Closing an energy window from both sides: two Ge–H σ bonds and one Ge–N σ bond of the molecule [NH2][GeH2][NH2] with the three bonds at N3 each 16° out of plane

The molecule GeH₆N₂ (SMILES [NH2][GeH2][NH2], with its heavy atoms numbered from the left), with the three bonds at N3 each 16° out of plane. Bond lengths in Å: Ge–N3 1.81; Ge–H6, Ge–H7 1.51. We keep 6 electrons in 6 localized RHF/def2-SVP orbitals, and freeze the other 46. Filled in the mean field: 1 = σ(Ge–N3), 2 = σ(Ge–H7), 3 = σ(Ge–H6). Empty: 4 = σ*(Ge–N3), 5 = σ*(Ge–H7), 6 = σ*(Ge–H6).

H = Σ h_pq E_pq + ½ Σ (pq|rs)(E_pq E_rs − δ_qr E_ps), where E_pq = a_p†a_q + b_p†b_q, and a and b annihilate up and down electrons. Our bounds are for this finite model, defined by these rounded integrals, with h_pq = h_qp, (pq|rs) = (qp|rs) = (rs|pq) and all others zero. Repulsion integrals under 12 were replaced by their mean field. All energies are in millihartree.
h11 = −2449, h22 = −2190, h33 = −2168, h44 = −1596, h55 = −1537, h66 = −1534, h12 = −85, h13 = −55, h14 = −19, h15 = −34, h16 = −27, h23 = −77, h24 = −36, h25 = −80, h26 = −73, h34 = −35, h35 = −73, h36 = −82, h45 = −32, h46 = −55, h56 = −76
(11|11) = 690, (11|22) = 266, (11|33) = 255, (11|44) = 479, (11|55) = 299, (11|66) = 297, (22|22) = 580, (22|33) = 264, (22|44) = 295, (22|55) = 482, (22|66) = 280, (33|33) = 580, (33|44) = 293, (33|55) = 280, (33|66) = 482, (44|44) = 406, (44|55) = 311, (44|66) = 313, (55|55) = 447, (55|66) = 294, (66|66) = 447
(14|14) = 104, (15|15) = 14, (16|16) = 13, (24|24) = 18, (25|25) = 109, (26|26) = 15, (34|34) = 18, (35|35) = 15, (36|36) = 109, (45|45) = 26, (46|46) = 26, (56|56) = 18
(11|12) = 12, (11|14) = −117, (11|15) = −29, (11|16) = −30, (11|24) = 33, (11|25) = 41, (11|34) = 32, (11|36) = 42, (11|45) = 58, (11|46) = 49, (11|56) = −17, (22|14) = 32, (22|15) = 32, (22|25) = −79, (22|34) = −14, (22|35) = 37, (22|36) = 38, (22|46) = −25, (22|56) = 25, (33|14) = 36, (33|16) = 28, (33|24) = −15, (33|25) = 38, (33|26) = 37, (33|36) = −79, (33|45) = −23, (33|56) = 25, (44|14) = −46, (44|15) = −13, (44|16) = −12, (44|25) = 39, (44|36) = 39, (44|45) = 24, (44|46) = 19, (55|14) = 25, (55|15) = 23, (55|25) = −56, (55|35) = 24, (55|36) = 38, (55|46) = −13, (55|56) = 13, (66|14) = 26, (66|16) = 20, (66|25) = 38, (66|26) = 24, (66|36) = −56, (66|56) = 13
(14|15) = 25, (14|16) = 23, (14|45) = −19, (14|46) = −13, (24|45) = 17, (25|26) = 12, (34|46) = 18, (35|36) = 12

We want a narrow window on the energy E of the lowest singlet. Is the lower bound or the trial state more at fault? The variational 2-RDM (two-electron reduced density matrix) lower bound, or bootstrap, is a semidefinite program. Its unknowns are the one- and two-body moments (expectation values), and it minimizes ⟨H⟩ under conditions that the true state meets. The moments that it finds, the minimizer, need not be those of any state. They can be taken real, and averaged over spin rotations. We start with the sum rules ⟨N⟩ = 6, ⟨E_pq N⟩ = 6⟨E_pq⟩ and ⟨S²⟩ = 0, and with ⟨O†O⟩ ≥ 0 for every O that removes two electrons (the P condition), adds two (Q) or moves one (G). At each step we try further conditions, going on to larger ones, up to a limit, if none gains much. We shortlist them by their results, and from that list keep the cheapest that gains at least three quarters as much as the best. We then try some larger trial states, and take the smallest that would gain more than that condition did. As if full CI were out of reach, we allow at most 148 coefficients.

For orbital 1, say, α1 = a1†a1, β1 = b1†b1, α1′ = 1 − α1, n1 = E11, and m1 = 2 − n1. A configuration lists the number of electrons in each orbital. The upper bound comes from a cheap configuration-interaction (CI) trial state, here CI in the configurations 222000, 202020, 220002, 022200 and 022110, at −8649.220. Its main configurations, with their weights rounded down, are 222000 98.2%, 202020 0.65%, 220002 0.65%, 022200 0.40%, 022110 0.04%. We start from the minimizer's likeliest configuration, and add others, now and later, in order of their gains in perturbation theory. Numbers are computed in floating point unless they are called proved. Proved bounds are rounded outwards. Unproved energies and gains can be off by 1 in their last digit, as we round them so that they add up. Working uses the printed numbers, an expectation value given without working uses the unrounded moments, and a 0 may be a small number rounded.

Step 1. P, Q and G give −8653.957, which leaves a gap of 4.737. We show a few of the moments, rounded, in units of 10⁻⁴. We mostly pick ones that differ a lot from the trial state's, or that a test below depends on.
moment | meaning | trial state | minimizer
m2n4 | holes in σ(Ge–H7) times electrons in σ*(Ge–N3) | 0 | 106
m3n4 | holes in σ(Ge–H6) times electrons in σ*(Ge–N3) | 0 | 113
m3n6 | holes in σ(Ge–H6) times electrons in σ*(Ge–H6) | 261 | 324
n4n5 | electrons in σ*(Ge–N3) times electrons in σ*(Ge–H7) | 4 | 108
n4n6 | electrons in σ*(Ge–N3) times electrons in σ*(Ge–H6) | 0 | 105
E52² | a pair from σ(Ge–H7) to σ*(Ge–H7) | −1603 | −1748
E63² | a pair from σ(Ge–H6) to σ*(Ge–H6) | −1603 | −1750
Against the trial state, the minimizer changes the terms of H that move no electrons by +8.46. Among the others, it saves most on moving a pair from σ(Ge–H6) to σ*(Ge–H6) (−1.61), then a pair from σ(Ge–H7) to σ*(Ge–H7) (−1.58), then a pair from σ(Ge–N3) to σ*(Ge–N3) (−1.56).
With K = n4 + n5 + n6 electrons excited, ⟨K(K − 1)⟩/⟨K⟩ would be 1 for double excitations alone. It is 1.00 in the trial state and 2.12 in the minimizer, whose excitations come in larger bunches.

Erdahl's T1 condition is ⟨O†O + OO†⟩ ≥ 0 for any sum O of products of three annihilators. The three-body terms cancel. T2 is like T1, but for products of a creator followed by two annihilators. The negative eigenvalues of the whole T1 matrix, over spin orbitals, add up to −815 in those units, with most weight on products of the orbitals 346 (8%), 125 (8%), 146 (7%) and 235 (6%). Those of T2 add up to −3388, led by 1†36 (2%), 4†25 (2%), 3†14 (2%) and 5†15 (2%).

To find the numbered tests, we scan thousands of simple inequalities at the minimizer, and pick a few that it breaks, favouring short ones with a large estimated gain.

(1) This tests the amplitude for moving an electron from σ*(Ge–H7) to σ*(Ge–H6) with the T1 operators u = a3a4a6, v = a3a5a6 and w = a3a4a5, writing (u,v) for ⟨u†v + vu†⟩.
(u,u) = ⟨α3α4α6 + α3′α4′α6′⟩ = ⟨α3′ − α3′α4 − α3′α6 + α4α6⟩ = 85 − 29 − 81 + 25 = 0
(v,v) = ⟨α3α5α6 + α3′α5′α6′⟩ = ⟨α3′ − α3′α5 − α3′α6 + α5α6⟩ = 85 − 20 − 81 + 15 = −1, which is already impossible
(w,w) = ⟨α3α4α5 + α3′α4′α5′⟩ = ⟨α3′ − α3′α4 − α3′α5 + α4α5⟩ = 85 − 29 − 20 + 26 = 62
(u,v) = ⟨−a5†a4α3′ + a5†a4α6⟩ = −(−11) + (−9) = 2
(u,w) = ⟨−a6†a5α3′ + a6†a5α4⟩ = −10 + (−14) = −24
(v,w) = ⟨a6†a4α3′ − a6†a4α5⟩ = 3 − (−2) = 5
For O = 3u − 2v + w, (O,O) = 9(0) + 4(−1) + 62 − 12(2) + 6(−24) − 4(5) = −130, which is impossible. The trial state gives 65.

Braces limit O to some orbitals. Three sets in braces give the orbitals for each of O's three factors. Doublet or quartet limits O to that spin.
A condition's cost is its number of Lagrange multipliers: one for an equation or inequality, and r(r + 1)/2 for each spin block with r rows, which makes 2034 for P, Q and G. Its least eigenvalue is that of its matrix at the current minimizer, in the moments' units, with a row for each distinct product of operators. Its gain is the rise in the bound when we add it and solve again.
To search for good orbitals for a type of condition, we estimate the gains of many choices, solve with up to three of the most promising, and list the best. Other candidates may just take the orbitals of a numbered test. In all we solve with 13 conditions, and list 5.
condition | cost | least eigenvalue | gain
T1 on {3}{4,5}{5,6} | 34 | −10 | 0.128
quartet T2 on {4,5,6} | 45 | −19 | 0.232
T1 on {2,3}{3,4}{3,5,6} | 199 | −14 | 0.488
quartet T2 on {5,6}†{1,4,5,6}{2,4,5,6} | 210 | −19 | 0.445
T1 on {3,4,5,6} | 220 | −14 | 0.256
We keep T1 on {2,3}{3,4}{3,5,6}, and the gap falls to 4.249.

We can also lower the upper bound. The trial state has 5 coefficients, one for each spin-adapted configuration, and we try some with more.
trial state | coefficients | fall in energy
the same CI with 022101, 220011 and 202011 added | 8 | 1.582
the same CI with 022101, 220011, 202011 and 202200 added | 9 | 1.721
CI with a fixed number of electrons in each group of orbitals (2 in {1,4}, 2 in {2,5}, 2 in {3,6}) | 37 | −0.453
multireference CISD (up to two electrons moved from 222000 or 202020) | 85 | 2.987
We move to the same CI with 022101, 220011 and 202011 added, at −8650.802, and the gap falls to 2.667.

Step 2.
moment | meaning | trial state | minimizer
m2n5 | holes in σ(Ge–H7) times electrons in σ*(Ge–H7) | 272 | 314
m2n6 | holes in σ(Ge–H7) times electrons in σ*(Ge–H6) | 5 | 77
m3n4 | holes in σ(Ge–H6) times electrons in σ*(Ge–N3) | 0 | 100
n4n6 | electrons in σ*(Ge–N3) times electrons in σ*(Ge–H6) | 4 | 98
E52² | a pair from σ(Ge–H7) to σ*(Ge–H7) | −1618 | −1727
⟨K(K − 1)⟩/⟨K⟩ is 1.93, against 1.00 in the trial state.

The negative eigenvalues of T1 add up to −456, led by 256 (15%), 134 (13%), 356 (10%) and 124 (10%). Those of T2 add up to −2124, led by 3†25 (4%), 6†14 (4%), 5†14 (3%) and 2†36 (3%).

(2) This tests the amplitude for moving an electron from σ*(Ge–N3) to σ*(Ge–H6) with the T1 operators u = a2a5a6 and v = a2a4a5.
(u,u) = ⟨α2α5α6 + α2′α5′α6′⟩ = ⟨α2′ − α2′α5 − α2′α6 + α5α6⟩ = 83 − 79 − 19 + 9 = −6, which is already impossible
(v,v) = ⟨α2α4α5 + α2′α4′α5′⟩ = ⟨α2′ − α2′α4 − α2′α5 + α4α5⟩ = 83 − 23 − 79 + 21 = 2
(u,v) = ⟨a6†a4α2′ − a6†a4α5⟩ = −2 − 2 = −4
For O = 2u + v, (O,O) = 4(−6) + 2 + 4(−4) = −38, which is impossible. The trial state gives 1.2.

(3) X = β5 + β6 − α2′ takes integer values, so X(X − 1) ≥ 0.
⟨½X(X − 1)⟩ = ⟨α2′ − α2′β5 − α2′β6 + β5β6⟩ = 83 − 79 − 19 + 9 = −6, which is impossible. The trial state gives 0.

We solve with 17 conditions, and list 9.
condition | cost | least eigenvalue | gain
(3) alone | 1 | – | 0.062
(2) with any coefficients | 3 | −7.9 | 0.121
T1 on {2}{5}{4,6} | 13 | −7.9 | 0.121
(3) for every choice of orbitals | 60 | – | 0.109
doublet T1 on {2}{1,5}{1,2,4,5,6} | 105 | −8.6 | 0.231
quartet T2 on {5,6}†{1,4,5,6}{2,4,5,6} | 210 | −9.1 | 0.188
quartet T2 on {2,3,5,6} | 300 | −11 | 0.247
T2 on {3,4,6}†{2}{1,3,4,5} | 378 | −11 | 0.155
T1 on {3,5}{2,3,6}{2,4,5} | 396 | −10 | 0.329
We keep quartet T2 on {2,3,5,6}, and the gap falls to 2.420.

trial state | coefficients | fall in energy
the same CI with 202200 and 220200 added | 10 | 0.279
the same CI with 202200, 220200, 200022, 220020 and 202002 added | 13 | 0.607
CI with no singly occupied orbital (DOCI) | 20 | −1.551
CISD (up to two electrons moved from 222000) | 55 | 1.159
We move to the same CI with 202200 and 220200 added, at −8651.081, and the gap falls to 2.141.

Step 3.
moment | meaning | trial state | minimizer
m1m2 | holes in σ(Ge–N3) times holes in σ(Ge–H7) | 0 | 73
m1n5 | holes in σ(Ge–N3) times electrons in σ*(Ge–H7) | 9 | 84
m2n4 | holes in σ(Ge–H7) times electrons in σ*(Ge–N3) | 3 | 77
E52² | a pair from σ(Ge–H7) to σ*(Ge–H7) | −1614 | −1719
E63² | a pair from σ(Ge–H6) to σ*(Ge–H6) | −1614 | −1711
Against the trial state, the minimizer changes the terms of H that move no electrons by +4.75. Among the others, it saves most on moving a pair from σ(Ge–H7) to σ*(Ge–H7) (−1.15), then a pair from σ(Ge–H6) to σ*(Ge–H6) (−1.06), then a pair from σ(Ge–N3) to σ*(Ge–N3) (−0.70).
⟨K(K − 1)⟩/⟨K⟩ is 1.70, against 1.00 in the trial state.

The negative eigenvalues of T1 add up to −330, led by 136 (9%), 134 (9%), 256 (8%) and 245 (8%). Those of T2 add up to −1495, led by 6†14 (3%), 1†36 (3%), 1†25 (3%) and 5†14 (3%).

(4) This tests the amplitude for moving an electron from σ*(Ge–N3) to σ*(Ge–H7) with the T1 operators u = a1a2b4, v = a1a2b5 and w = a2a5b5.
(u,u) = ⟨α1α2β4 + α1′α2′β4′⟩ = ⟨β4 + α1′α2′ − α1′β4 − α2′β4⟩ = 59 + 18 − 56 − 19 = 2
(v,v) = ⟨α1α2β5 + α1′α2′β5′⟩ = ⟨β5 + α1′α2′ − α1′β5 − α2′β5⟩ = 84 + 18 − 21 − 78 = 3
(w,w) = ⟨α2α5β5 + α2′α5′β5′⟩ = ⟨α2′ − α2′α5 − α2′β5 + α5β5⟩ = 82 − 78 − 78 + 79 = 5
(u,v) = ⟨b5†b4 − b5†b4α1′ − b5†b4α2′⟩ = 5 − 10 − 2 = −7
(u,w) = ⟨−a5†b5†b4a1⟩ = 0
(v,w) = ⟨a5†a1α2′ − a5†a1β5⟩ = 4 − (−2) = 6
For O = 2u + 2v − w, (O,O) = 4(2) + 4(3) + 5 + 8(−7) − 4(0) − 4(6) = −55, which is impossible. The trial state gives 8.8.

We solve with 12 conditions, and list 5.
condition | cost | least eigenvalue | gain
T2 on {4,5}†{3,4}{5,6} | 172 | −3.8 | 0.036
T1 on {1,2,4,5} | 220 | −9.4 | 0.140
T1 on {2}{4,5,6}{1,3,4,5} | 255 | −11 | 0.217
T1 on {3,5}{2,3,6}{2,4,5} | 396 | −5.8 | 0.119
doublet T1 on {1,3}{4,5,6}{1,2,4,5,6} | 780 | −12 | 0.384
We keep doublet T1 on {1,3}{4,5,6}{1,2,4,5,6}, and the gap falls to 1.757.

trial state | coefficients | fall in energy
the same CI with 200022, 220020, 202002 and 022020 added | 14 | 0.419
CISD (up to two electrons moved from 222000) | 55 | 0.880
CI with at most two singly occupied orbitals | 110 | 1.223
CISDT (up to three electrons moved from 222000) | 120 | 0.929
We move to the same CI with 200022, 220020, 202002 and 022020 added, at −8651.500, and the gap falls to 1.338.

Step 4.
moment | meaning | trial state | minimizer
m1m2 | holes in σ(Ge–N3) times holes in σ(Ge–H7) | 0 | 39
m2n4 | holes in σ(Ge–H7) times electrons in σ*(Ge–N3) | 3 | 45
n4n5 | electrons in σ*(Ge–N3) times electrons in σ*(Ge–H7) | 5 | 44
E41² | a pair from σ(Ge–N3) to σ*(Ge–N3) | −1288 | −1357
E52² | a pair from σ(Ge–H7) to σ*(Ge–H7) | −1633 | −1700
⟨K(K − 1)⟩/⟨K⟩ is 1.35, against 1.01 in the trial state.

The negative eigenvalues of T1 add up to −86, led by 245 (10%), 256 (8%), 145 (8%) and 134 (7%). Those of T2 add up to −487, led by 1†25 (4%), 5†25 (4%), 5†14 (3%) and 2†14 (3%).

T2′ extends T2 by letting each of its two squares add its own single annihilators, on any of the same orbitals, to O.
We solve with 19 conditions, and list 9.
condition | cost | least eigenvalue | gain
T1 on {2}{4,5,6}{1,3,4,5} | 255 | −2.3 | 0.022
doublet T1 on {1,2}{4,5}{1,2,4,5,6} | 300 | −2.1 | 0.016
quartet T2 on {3,4,5,6} | 300 | −2.5 | 0.033
T2′ on {2,3,4} | 606 | −1.3 | 0.012
T2 on {1,2,3,6}†{2}{1,2,3,4,5} | 802 | −1.7 | 0.048
T1 on {1,2,4,5,6} | 875 | −3.6 | 0.063
doublet T1 | 2485 | −4.5 | 0.270
all of T1 | 2695 | −4.5 | 0.270
quartet T2 on {1,2,3,4,5}†{1,3,4,5,6}{2,3,4,5,6} | 2850 | −4.3 | 0.248
The last addition has cut the gain of T1 on {2}{4,5,6}{1,3,4,5} from 0.217 to 0.022. We keep doublet T1, and the gap falls to 1.068.

trial state | coefficients | fall in energy
the same CI with 022002 and 002220 added | 16 | 0.174
the same CI with 022002, 002220, 020202, 211002 and 211020 added | 19 | 0.405
CISD (up to two electrons moved from 222000) | 55 | 0.461
CI with at most two singly occupied orbitals | 110 | 0.804
We move to the same CI with 022002, 002220, 020202, 211002 and 211020 added, at −8651.905, and the gap falls to 0.663.

We stop here, at our limit of four steps.

These four additions cost 3764. Leaving out each addition in turn would lose 0.000, 0.000, 0.000 and 0.270. So doublet T1 on {1,3}{4,5,6}{1,2,4,5,6}, for one, could now be dropped. For comparison, with the last trial state, P, Q and G would leave 0.663 with all of T1 at a cost of 2695, or 0.454 with all of T2′ at a cost of 30201.

For the conditions that we kept, the Lagrange multipliers write H as a constant plus terms with nonnegative expectation values (a sum-of-squares certificate, too long to print). Rounding them and the trial state, checking in exact arithmetic and rounding the result outwards proves −8652.568 ≤ E ≤ −8651.904.
Evaluating the certificate in the trial state shows where the remaining gap is, rounded so as to add up: 0.034 in P, 0.021 in Q, 0.256 in G, 0.006 in quartet T2 on {2,3,5,6} and 0.346 in doublet T1. The other conditions have under 0.001 each. Full CI, which is affordable here, gives −8652.353, so 0.448 of the gap is the trial state's own error.